Sum-rule bounds on the polarizability of IBr

IBr has a bond of 2.50 Å, with z pointing from I to Br. Ĥ is the Coulomb Hamiltonian of 8 electrons (52 more are frozen) in 8 orbitals: 6π⁴ 7π⁴ of Hartree–Fock (RHF) in def2-TZVPD (whose core potential replaces a further 28 electrons, not counted in the labels), and the 4 virtual combinations spanning their coupled response to an electric field along x. Its rounded integrals define a finite-basis problem, not the continuum one. Energies are in Eh, with totals counted from E(RHF) = −2869.083 Eh. The Fock levels are 6π −0.473, 7π −0.381, v₁ 0.151, v₂ 0.191, v₃ 0.228 and v₄ 0.288. Percentages are uncertified weights of vectors in excitations i → a of the RHF determinant (only the largest are listed).

ψ is the lowest of 468 ¹A₁ states (in C₂v). An excited state n, at ω above it, has strength s = |⟨n|X|ψ⟩|², where X sums the electrons' coordinates. Bound α_xx = 2Σs/ω in atomic units, from the sums m_k = Σsωᵏ, which are expectation values in ψ, and a sharp floor under ω. Bounds are rounded outwards. Widths are taken from the printed bounds; other table entries, intermediate steps and diagnostics use unrounded values.

X takes ψ into 432 excited ¹B₁ states, as 26% 6π → v₁, 23% 7π → v₃ and 12% 6π → v₂. The lowest (86% 7π → v₁) has ω ≥ Δ = 0.330. Both ψ and Δ come from an untimed diagonalization, and are then verified. The sums are m₀ = 9.58683, m₁ = 4.48818, m₂ = 2.12369 and m₃ = 1.01586. Putting every ω at Δ gives Unsöld's α_xx ≤ 2m₀/Δ = 19.174/0.330 ≈ 58.2. The mean is a₁ = m₁/m₀ = 0.46816, so by convexity α_xx ≥ 19.174/0.46816 ≈ 40.95. With the variance b₁² = m₂/m₀ − a₁² ≈ 0.00235, the worst case is a 2×2 matrix with elements a₁, b₁ and a* that has one level at Δ. That needs a* = 0.330 + 0.00235/(0.46816 − 0.330) ≈ 0.3470, so α_xx ≤ 19.174/(0.46816 − 0.00235/0.3470) ≈ 41.56. From m₃ the true element is a₂ ≈ 0.4933, and 19.174/(0.46816 − 0.00235/0.4933) > 41.375 is a lower bound again. In general the sums through m_2k fix k Lanczos steps, and α_xx = 2m₀/(a₁ − b₁²/(a₂ − b₂²/…)). As the derivatives of 1/ω alternate in sign, this is too low when cut off after a_k (Gauss), and too high when closed by the a* that puts a pole at Δ (Radau):
k | a_k | b_k | a* | α_xx ≥ | ≤ | width/middle
1 | 0.4682 | 0.04844 | 0.3470 | 40.95 | 41.56 | 1.5%
2 | 0.4933 | 0.2693 | 0.8255 | 41.375 | 41.468 | 0.22%
3 | 1.437 | 0.3051 | 0.4822 | 41.4240 | 41.4327 | 0.021%

The 3 steps take 0.2 ms. At k = 2, Gauss puts the rounded strengths 5.998 at 0.431 and 3.589 at 0.531, and Radau 0.831 at 0.330, 8.735 at 0.480 and 0.021 at 0.977. The uncertified spectrum's main lines are 1.96 at 0.406 (36% 7π → v₃), 5.96 at 0.486 (41% 6π → v₂) and 0.681 at 0.518 (85% 6π → v₃). Radau's pole at Δ gives 12% of its bound, and the real level 4.1% of α_xx. The upper side has 40% of the unrounded slack. The oscillator strengths sum to 2m₁ = 8.98, against 8 active electrons, and Kirkwood's continuum formula 4m₀²/8 = 45.95 is no lower bound here: it exceeds the upper one.

For comparison, coupled Hartree–Fock with all explicit electrons and all of def2-TZVPD gives α_xx = 45.0 (uncertified). At a frequency ν < 0.330, 2/ω becomes 1/(ω − ν) + 1/(ω + ν). At k = 3, the ν² coefficient of α_xx lies in [200.78, 201.65], and α_xx(ν) in:
ν | k = 1 | k = 2 | k = 3
0.099 | [42.87, 43.72] | [43.41, 43.59] | [43.496, 43.517]
0.2 | [50.0, 52.5] | [51.27, 52.04] | [51.56, 51.71]
0.3 | [69.4, 93.7] | [73.9, 88.8] | [76.4, 82.1]

Changing I–Br from 2.50 Å, with new orbitals:
I–Br | Δ | m₀ | a₁ | b₁ | α_xx at k = 1 | at k = 3
2.20 Å | 0.305 | 9.353 | 0.4787 | 0.0614 | [39.08, 40.05] | [39.794, 39.815]
2.90 Å | 0.350 | 9.708 | 0.4559 | 0.0443 | [42.58, 43.09] | [42.9952, 42.9997]

So α_xx rises at each step from 2.20 Å to 2.90 Å.